Handy–Bessis bounds for the well 0.5x⁸ + x⁷

A particle on the whole line has H = p² + V, with V = 0.5x⁸ + x⁷ and ħ = 2m = 1. Bound the lowest level, E₀.

Bounds, including derived ones, are rounded outwards (lower ones down, upper ones up). Widths come from the printed numbers.

The lowest state has no node, so μₜ = ∫xᵗψ dx are the moments of a positive measure. For a test function h, (H − E)h = R with
  R = −h″ + (0.5x⁸ + x⁷ − E)h.
At E = E₀, ∫Rψ dx = 0. Taking h = xᵗ gives
  0.5μₜ₊₈ + μₜ₊₇ − Eμₜ − t(t − 1)μₜ₋₂ = 0
With μ₀ = 1, in terms of E, μ₁, μ₂, μ₃ and μ₇,
  μ₈ = 2E − 2μ₇
  μ₉ = −4E + 2Eμ₁ + 4μ₇
  μ₁₀ = 4 + 8E − 4Eμ₁ + 2Eμ₂ − 8μ₇
  μ₁₁ = −8 − 16E + 12μ₁ + 8Eμ₁ − 4Eμ₂ + 2Eμ₃ + 16μ₇

Their Hankel matrix must be positive. For instance,
  μ₆μ₈ − μ₇² = 2Eμ₆ − 2μ₆μ₇ − μ₇² ≥ 0
  μ₈μ₁₀ − μ₉² = 8E + 8E²μ₁ + 4E²μ₂ − 8μ₇ − 4E²μ₁² − 8Eμ₁μ₇ − 4Eμ₂μ₇ ≥ 0
Where that fails, some h has R > 0, which the integral above forbids at E₀. At E = −2,
  h = x⁸ − 10x⁶ + 24x⁴ + 5x² + 7x + 43.4
  h″ = 56x⁶ − 300x⁴ + 288x² + 10
  R = 0.5x¹⁶ + x¹⁵ − 5x¹⁴ − 10x¹³ + 12x¹² + 24x¹¹ + 2.5x¹⁰ + 8.5x⁹ + 30.7x⁸ + 43.4x⁷ − 76x⁶ + 348x⁴ − 278x² + 14x + 76.8
R is positive, with minimum 0.64 at x ≈ −1.71. As h > 0 too, the local energy E + R/h exceeds E, and E₀ > −2 (Barta).
At E = 2,
  h = x⁶ + 3x⁵ − 20x⁴ − 50x³ + 150x² + 200x − 260
  h″ = 30x⁴ + 60x³ − 240x² − 300x + 300
  R = 0.5x¹⁴ + 2.5x¹³ − 7x¹² − 45x¹¹ + 25x¹⁰ + 250x⁹ + 70x⁸ − 260x⁷ − 2x⁶ − 6x⁵ + 10x⁴ + 40x³ − 60x² − 100x + 220
R is positive, with minimum 71 at x ≈ −2.02. Here h changes sign at x ≈ −2.04 and 0.919. Kept only where h < 0, so that hR < 0, the test function is a trial state of energy below E, so E₀ < 2.
The table has the best bounds found as more moments are used, each with an exactly checked h. Diagonalization guides the search for E. The interval's width is relative to the first excitation energy, E₁ − E₀ ≈ 2.51.

moments up to | matrix size | E₀ | width | seconds
x⁸ | 5 | ≥ −6.4 | — | 0.02
x¹⁰ | 6 | ≥ −6.4 | — | 0.02
x¹² | 7 | ≥ −4.6 | — | 0.03
x¹⁴ | 8 | [−2.7, 1.0] | 1.5 | 0.03
x¹⁶ | 9 | [−1.9, 0.7] | 1.0 | 0.04
x²⁰ | 11 | [−1.4, −0.41] | 0.39 | 0.05
x²⁴ | 13 | [−0.88, −0.62] | 0.10 | 0.09
x²⁸ | 15 | [−0.805, −0.745] | 0.024 | 0.1
x³² | 17 | [−0.781, −0.767] | 0.0056 | 0.1
x⁴⁰ | 21 | [−0.77401, −0.77345] | 2.2×10⁻⁴ | 0.3

Any positive factor may multiply both the measure and the test function, which changes the recursion. With moments up to x²⁴, and factors scaled to the diagonalized state's size:

factor | E₀ | width
exp(−0.06x²) | [−0.86, −0.60] | 0.10
exp(−0.14x²) | [−0.85, −0.59] | 0.10
exp(−0.4x²) | [−0.88, −0.62] | 0.10
exp(−0.01x⁴) | [−0.85, −0.63] | 0.088
exp(−0.03x⁴) | [−0.816, −0.66] | 0.062
exp(−0.07x⁴) | [−0.83, −0.739] | 0.036

With the factor exp(−0.07x⁴),
  R = −h″ + 0.56x³h′ + (0.5x⁸ + x⁷ − 0.0784x⁶ + 0.84x² − E)h
  0.5μₜ₊₈ + μₜ₊₇ − 0.0784μₜ₊₆ + 0.28(2t + 3)μₜ₊₂ − Eμₜ − t(t − 1)μₜ₋₂ = 0

moments up to | E₀ with this factor | width | seconds
x⁸ | ≥ −6.1 | — | 0.02
x¹⁰ | [−3.4, 2.6] | 2.4 | 0.03
x¹² | [−3.3, 1.1] | 1.8 | 0.03
x¹⁴ | [−2.9, 0.2] | 1.2 | 0.04
x¹⁶ | [−1.7, 0.1] | 0.72 | 0.04
x²⁰ | [−0.95, −0.52] | 0.17 | 0.07
x²⁴ | [−0.83, −0.739] | 0.036 | 0.1
x²⁸ | [−0.780, −0.763] | 0.0068 | 0.1
x³² | [−0.7754, −0.7724] | 0.0012 | 0.2
x⁴⁰ | [−0.773676, −0.773593] | 3.3×10⁻⁵ | 0.4

Let E* be the lowest level for V = 0.5x⁸ + 0.5x⁷. With test functions exp(−0.07x⁴) h,
  R = −h″ + 0.56x³h′ + (0.5x⁸ + 0.5x⁷ − 0.0784x⁶ + 0.84x² − E)h
  0.5μₜ₊₈ + 0.5μₜ₊₇ − 0.0784μₜ₊₆ + 0.28(2t + 3)μₜ₊₂ − Eμₜ − t(t − 1)μₜ₋₂ = 0
  μ₈ = (1250E − 1050μ₂ + 98μ₆ − 625μ₇)/625
  μ₉ = (−1250E + 1250Eμ₁ + 1050μ₂ − 1750μ₃ − 98μ₆ + 723μ₇)/625
At E = 0.8,
  h = x⁴ + 0.8x³ − 9x² − 4x + 22
  h′ = 4x³ + 2.4x² − 18x − 4
  h″ = 12x² + 4.8x − 18
  R = 0.5x¹² + 0.9x¹¹ − 4.1784x¹⁰ − 6.56272x⁹ + 9.7056x⁸ + 11.3136x⁷ + 1.3552x⁶ + 2.016x⁵ − 18.44x⁴ − 6.24x³ + 13.68x² − 1.6x + 0.4
R is positive, with minimum 0.35 at x ≈ 0.0617. Also h > 0, so E* > 0.8.
At E = 1.15,
  h = x⁶ − 20x⁴ − 6x³ + 150x² + 45x − 290
  h′ = 6x⁵ − 80x³ − 18x² + 300x + 45
  h″ = 30x⁴ − 240x² − 36x + 300
  R = 0.5x¹⁴ + 0.5x¹³ − 10.0784x¹² − 13x¹¹ + 73.568x¹⁰ + 97.9704x⁹ − 130.06x⁸ − 148.528x⁷ − 40.014x⁶ − 15.12x⁵ + 287x⁴ + 69.9x³ − 176.1x² − 15.75x + 33.5
R is positive, with minimum 2.1 at x ≈ −0.630. Here h changes sign at x ≈ −1.93 and 1.48, so E* < 1.15.
Moments up to x⁴⁰ put E* in [0.98832095, 0.98832171], and E* − E₀ in [1.7619139, 1.7619978].